Four strictly correlated electrons in a power-law cloud

In continuous three-dimensional space, four electrons have a density ρ ∝ (1 + r²/4)⁻⁵. Pairs at distance d repel with w = 1/d. V is the least mean repulsion of any plan, a joint distribution of the 4 positions with density ρ.

Bounds on V are rounded outwards (lower ones down, upper ones up), and percentages come from the printed numbers. Each ⟨1/r⟩_k is rounded up.

A simple plan puts electron k in the k-th concentric shell of unit charge, in a random direction. By Newton's theorem it sees the inner ones as central charges, so V ≤ Σ(k − 1)⟨1/r⟩_k ≤ 1·0.983 + 2·0.697 + 3·0.449 ≤ 3.73.

Upper bounds. The mean number N(r) within r is 1, 2, … at r = 0.840, 1.22, 1.72. Cut ρ into 1600 thin shells of equal weight, deal them into 400 equally likely configurations, optimize each one's angles and rotate it at random. Placing electrons at N(r) = t, 1 + t, 2 + t, … for 0 < t < 1 gives V ≤ 2.90725, the zigzag t, 2 − t, 2 + t, 4 − t gives 2.85852, and annealing the deal gives 2.85309 (3 s).

Lower bounds. Suppose w ≥ g = u(r) + u(r′) + Σ_{l≤L} K_l(r, r′) P_l(cos θ) at all radii and mutual angles θ, where each kernel K_l is positive semidefinite. Summed over all pairs and self-pairs, its term is a sum of squared multipole moments, which average at least those of ρ (zero for l > 0). So V ≥ 3∫ρu + ½∬ρρK₀ − ½Σ∫ρK_l(r, r). A semidefinite program finds g in 18 radial splines, and interval arithmetic checks it everywhere, lowering it slightly where needed. Gaps to the best plan are relative to its repulsion:
L | unknowns | V ≥ | gap | time | g at r = r′ = 1.2
0 | 171 | 2.43408 | 15% | 5 s | 0.417
1 | 342 | 2.85267 | 0.015% | 8 s | 0.573 + 0.189 cos θ
2 | 513 | 2.85268 | 0.014% | 12 s | 0.573 + 0.190 cos θ
3 | 684 | no gain | 0.014% | 12 s | 0.574 + 0.190 cos θ
Terms of g under 0.0005 in size are left out.

So 2.85268 ≤ V ≤ 2.85309. What follows is uncertified.

The bound's derivative approximates the Kantorovich potential v = δV/δρ; a trap −v would balance the repulsion. The last three columns are averages over the best plan, for an electron at r and for the count within r:
r | N(r) | ρ | v − v(2.7) | r² × outward force | distance to nearest neighbour | count's variance
0.44 | 0.20 | 0.51 | 1.23 | 0.10 | 1.6 | 0.16
0.67 | 0.60 | 0.38 | 1.09 | 0.30 | 1.5 | 0.24
0.84 | 1.00 | 0.29 | 0.974 | 0.50 | 1.5 | 0.24
0.99 | 1.39 | 0.22 | 0.868 | 0.69 | 1.6 | 0.45
1.1 | 1.69 | 0.17 | 0.791 | 0.83 | 1.6 | 0.59
1.3 | 2.19 | 0.11 | 0.657 | 1.09 | 1.6 | 0.70
1.5 | 2.62 | 0.070 | 0.533 | 1.34 | 1.7 | 0.49
1.7 | 2.98 | 0.043 | 0.420 | 1.56 | 1.7 | 0.16
2 | 3.36 | 0.020 | 0.270 | 1.85 | 2.1 | 0.23
2.7 | 3.79 | 0.0036 | 0 | 2.31 | 2.8 | 0.17

How closely the rounded series for g follow w at r = r′ = 1.2:
θ | w | L = 1 | L = 2 | L = 3
15° | 3.192 | 0.756 | 0.757 | 0.758
30° | 1.610 | 0.737 | 0.738 | 0.739
45° | 1.089 | 0.707 | 0.707 | 0.708
60° | 0.833 | 0.668 | 0.668 | 0.669
75° | 0.684 | 0.622 | 0.622 | 0.623
90° | 0.589 | 0.573 | 0.573 | 0.574
105° | 0.525 | 0.524 | 0.524 | 0.525
120° | 0.481 | 0.479 | 0.478 | 0.479
150° | 0.431 | 0.409 | 0.408 | 0.409
180° | 0.417 | 0.384 | 0.383 | 0.384

Each program's dual is a relaxed pair distribution. In any plan 4 + 2⟨Σ_{i<j} P_l(cos θ)⟩ is a mean square, but these distributions need to keep it nonnegative only for l ≤ L:
l | L = 1 | L = 2 | L = 3 | plan
1 | 0.2 | 0.2 | 0.2 | 0.2
2 | 0.4 | 0.4 | 0.4 | 0.4
3 | 8 | 8 | 8 | 8
4 | 4 | 4 | 4 | 4
5 | 1.3 | 1.3 | 1.3 | 1.7
6 | 5 | 5 | 5 | 5

Some of the plan's configurations, as radii and angles from the outermost, with their repulsion before rounding:
1.8 at 0°, 1.5 at 114°, 1.5 at 114°, 0.34 at 96°: repulsion 2.86
2.0 at 0°, 1.3 at 111°, 1.3 at 111°, 0.51 at 90°: repulsion 2.91
2.3 at 0°, 1.3 at 111°, 1.1 at 105°, 0.62 at 88°: repulsion 2.89
1.9 at 0°, 1.9 at 120°, 0.78 at 101°, 0.72 at 99°: repulsion 2.89
2.9 at 0°, 1.0 at 102°, 1.0 at 101°, 0.80 at 90°: repulsion 2.81